A waveguide of width 2 with three bulges

x | 0 | 6 | 8 | 10 | 14 | 15 | 17 | 19 | 23 | 29
ceiling | 2 | 0 | 3 | 0 | −1 | −4 | −5 | −4 | −6 | −5
floor | 0 | −1 | 0 | −2 | −4 | −5 | −7 | −8 | −8 | −7

Two hard walls run straight between these heights, and level beyond them. Bound the eigenvalues λₙ of −∇² below the continuum.

Bounds are rounded outwards (lower ones down, upper ones up), and all levels with the potential V are rounded down. Gaps and percentages come from the printed numbers.

The continuum's edge is π²/4 = 2.467401. A cross-section of width w costs at least V = π²/w², so the lowest level of −f″ + Vf is a lower bound. Trial states f(x) times the local transverse ground state instead see W = V + (π²(a² + ab + b²)/3 + (a − b)²/4)/w², where a and b are the floor's and ceiling's slopes. So every level of −f″ + Wf is an upper bound (Born–Huang).

x | w | a, b | Ww²
0 to 6 | 2 to 1 | −1/6, −1/3 | 115π²/108 + 1/144 = 10.52
6 to 8 | 1 to 3 | 1/2, 3/2 | 25π²/12 + 1/4 = 20.81
8 to 10 | 3 to 2 | −1, −3/2 | 31π²/12 + 1/16 = 25.56
10 to 14 | 2 to 3 | −1/2, −1/4 | 55π²/48 + 1/64 = 11.32
14 to 15 | 3 to 1 | −1, −3 | 16π²/3 + 1 = 53.64
15 to 17 | 1 to 2 | −1, −1/2 | 19π²/12 + 1/16 = 15.69
17 to 19 | 2 to 4 | −1/2, 1/2 | 13π²/12 + 1/4 = 10.94
19 to 23 | 4 to 2 | 0, −1/2 | 13π²/12 + 1/16 = 10.75
23 to 29 | 2 | 1/6, 1/6 | 37π²/36 = 10.14

At the energy edge − κ², the solution that decays on the left starts with f′/f = κ. By Sturm, a level lies lower exactly if f has a node or ends with f′/f < −κ. In unit steps, integrate with each step's least V at κ = 1.3, and with its largest W at κ = 1. The integration carries unrounded values.

to x | w there | least V | f′/f | largest W | f′/f
1 | 11/6 | 2.467 | 1.300 | 3.129 | 1.264
2 | 5/3 | 2.936 | 1.460 | 3.786 | 1.509
3 | 3/2 | 3.553 | 1.658 | 4.674 | 1.782
4 | 4/3 | 4.386 | 1.894 | 5.915 | 2.104
5 | 7/6 | 5.552 | 2.181 | 7.726 | 2.499
6 | 1 | 7.251 | 2.542 | 10.516 | 3.007
7 | 2 | 2.467 | 1.364 | 20.812 | 4.4
8 | 3 | 1.097 | 0.740 | 5.203 | 1.965
9 | 5/2 | 1.097 | 0.616 | 4.089 | 1.632
10 | 2 | 1.579 | 0.842 | 6.390 | 2.211
11 | 9/4 | 1.950 | 1.052 | 2.831 | 1.240
12 | 5/2 | 1.579 | 0.920 | 2.237 | 0.931
13 | 11/4 | 1.305 | 0.767 | 1.812 | 0.675
14 | 3 | 1.097 | 0.623 | 1.497 | 0.423
15 | 1 | 1.097 | 0.583 | 53.638 | 7.2
16 | 3/2 | 4.386 | 1.855 | 15.689 | 3.772
17 | 2 | 2.467 | 1.334 | 6.973 | 2.356
18 | 3 | 1.097 | 0.735 | 2.736 | 1.213
19 | 4 | 0.617 | 0.318 | 1.216 | 0.403
20 | 7/2 | 0.617 | 0.111 | 0.878 | −0.224
21 | 3 | 0.806 | 0.125 | 1.195 | −0.697
22 | 5/2 | 1.097 | 0.372 | 1.721 | −1.297
23 | 2 | 1.579 | 0.780 | 2.689 | −7.0
24 | 2 | 2.467 | 1.253 | 2.536 | node
25 | 2 | 2.467 | 1.296 | 2.536 | –
26 | 2 | 2.467 | 1.300 | 2.536 | –
27 | 2 | 2.467 | 1.300 | 2.536 | –
28 | 2 | 2.467 | 1.300 | 2.536 | –
29 | 2 | 2.467 | 1.300 | 2.536 | –

The first ends above −1.3 with no node, so no level is below 0.7774. The second has a node, so λ₁ ≤ 1.468. These and finer steps give these levels, where with V only the first is a bound:

step | levels with V | with W
1 | 0.9688, 1.508, 1.658, 1.697, 2.353, 2.4277 | 1.462, 2.4564
1/4 | 1.072, 1.695, 1.876, 1.887 | 1.258, 2.169, 2.265
1/32 | 1.110, 1.755, 1.939, 1.970 | 1.212, 2.097, 2.210

Cutting off a lead 1.5 widths down with a Robin wall of coefficient κ leaves a tail that costs at least its threshold minus κ². So λₙ is at least the smaller of that and the cut region's n-th level, which finite elements bound by Lehmann–Goerisch. The same functions, with tails that decay at the rate κ, give upper bounds. Binding is the edge minus the upper bound.

n | κ | lower | upper | binding/edge | gap/binding
1 | 1.131 | 1.18756 | 1.18757 | 51.9% | 0.00078%
2 | 0.6566 | 2.03613 | 2.03615 | 17.5% | 0.0046%
3 | 0.5499 | 2.16485 | 2.16487 | 12.3% | 0.0066%

Neumann cuts at x = 0 and 29 leave level 4 at or above 2.570, so exactly three levels lie below the edge. Of the binding energies of the first three, in steps of 1/32, V gives 106%, 165% and 175%, and W gives 98%, 86% and 85%. The stepped V also has one spurious level.